Two qubits with antisymmetric exchange, and two modes with transverse coupling

With Pauli matrices X, Y, Z and untruncated oscillators a and b, in units of a's quantum,
H = 0.5(Z₁ + Z₂) + 0.5(X₁Z₂ − Z₁X₂) + a†a + 2b†b + 0.3X₂(a + a†) + 0.6(X₁ − X₂)(b + b†).
Bound the ground energy E from below, by sums of squares and by constraints on the ground state's moments.

Bounds are rounded outwards (lower ones down, upper ones up). Gaps and percentages come from the printed numbers, unless stated otherwise.

H is real. A Ritz state with up to 8 quanta gives E ≤ −1.77662371, which is S ≈ 0.362 below the uncoupled level at −1.4142. Dropping the squares A†A with A = 0.3X₂ + a and 2A†A with A = 0.3(X₁ − X₂) + b leaves −0.45 + 0.5(Z₁ + Z₂) + 0.36X₁X₂ + 0.5(X₁Z₂ − Z₁X₂), so E ≥ −1.9094, a gap of 0.37 S.

Any other squares A†A may be dropped too, if what remains acts on the qubits alone. Letting A combine a, a†, b, b† and qubit operators of the same symmetry gives −1.7800, closing 97% of that gap. Further terms in A, the best pair first, with the runners-up in brackets:
Z₂b and Z₂b†: −1.7785, 99% closed (in their place, the pair with X₁Z₂b would reach about −1.7785 and that with X₂a −1.7787).
X₂a and X₂a†: −1.77745, 99% closed (in their place, the pair with X₁X₂a would reach about −1.77770 and that with X₁Z₂a −1.77793).

Allowing every A that is linear in the oscillators is the same as minimizing ⟨H⟩ over moments of degree 2 with all ⟨A†A⟩ ≥ 0, and gives −1.776654. An eigenstate also has ⟨[H, O]⟩ = 0, which that optimum violates. Of the most violated cases, these four gain most, with shares from unrounded bounds:
[H, X₁b²] = −1.2b + 1.2X₁X₂b − 4X₁b² + iY₁b² − iY₁X₂b² has the mean 0.0012. Imposed alone, it closes under 1% of what is left.
[H, X₁X₂a²] = −0.6X₁a − i(Y₁a² − Y₂a²) − 2X₁X₂a² + i(X₁Y₂a² + Y₁X₂a²) has the mean −0.0011. Imposed alone, it closes under 1% of what is left.
[H, X₁a²] = −0.6X₁X₂a − 2X₁a² + iY₁a² − iY₁X₂a² has the mean 5.8e-4. Imposed alone, it closes under 1% of what is left.
[H, X₂a²] = −0.6a − 2X₂a² + iY₂a² + iX₁Y₂a² has the mean −5.4e-4. Imposed alone, it closes under 1% of what is left.
A ground state has ⟨O†[H, O]⟩ ≥ 0 as well, since O cannot lower its energy. The cases that limit the fourth moments are
O = a²: ⟨0.6X₂a†²a + 2a†²a²⟩ ≤ 0.
O = ab: ⟨0.6(X₁a†b†a − X₂a†b†a) + 0.3X₂a†b†b + 3a†b†ab⟩ ≤ 0.
O = b²: ⟨1.2(X₁b†²b − X₂b†²b) + 4b†²b²⟩ ≤ 0.

In the table O runs over the products whose commutator fits the degree, and ⟨Oᵢ†[H, Oⱼ]⟩ is a positive matrix. A row keeps the bound from a subset of its constraints if that came out higher.
constraints | moments | lower bound | gap/S | time
degree 2: squares | 125 | −1.776654 | 8.4e-5 | 20 ms
and [H, O] | 125 | −1.776643 | 5.3e-5 | 30 ms
and O†[H, O] | 125 | −1.776643 | 5.3e-5 | 0.1 s
degree 4: squares alone | 571 | −1.776654 | 8.4e-5 | 0.5 s
and O†[H, O] for O = a², ab, b² | 571 | −1.77662464 | 2.6e-6 | 0.5 s
and [H, O] | 571 | −1.77662425 | 1.5e-6 | 0.7 s
and O†[H, O] | 571 | −1.77662377* | 1.7e-7 | 3 s
*Proved, but the solver was too inaccurate to tell whether these constraints give more.
Squares of degree 4 alone gain nothing, as their quartic terms cannot cancel. The solver's residuals are bounded with the ground state's ‖aᵏψ‖ ≤ 0.3ᵏ and ‖bᵏψ‖ ≤ 0.6ᵏ, which follow from taking those powers for O. Maximizing ⟨H⟩ under the last row's constraints gives E ≤ −1.7766236 with no trial state.

With ⟨H⟩ held below the Ritz bound, the sixth row encloses these moments of the equal mixture of ground states:
moment | first row's optimum (uncertified) | proved
⟨Z₁⟩ | −0.679 | [−0.6795, −0.6794]
⟨Z₂⟩ | −0.619 | [−0.6187, −0.6185]
⟨X₁Z₂⟩ | −0.619 | [−0.6187, −0.6185]
⟨Z₁X₂⟩ | 0.679 | [0.6794, 0.6795]
⟨X₂a⟩ | −0.190 | [−0.1902, −0.1901]
⟨X₁b⟩ | −0.305 | [−0.3047, −0.3046]
⟨X₂b⟩ | 0.315 | [0.3153, 0.3154]
⟨a²⟩ | 0.057 | [0.0570, 0.0571]
⟨a†a⟩ | 0.047 | [0.0466, 0.0467]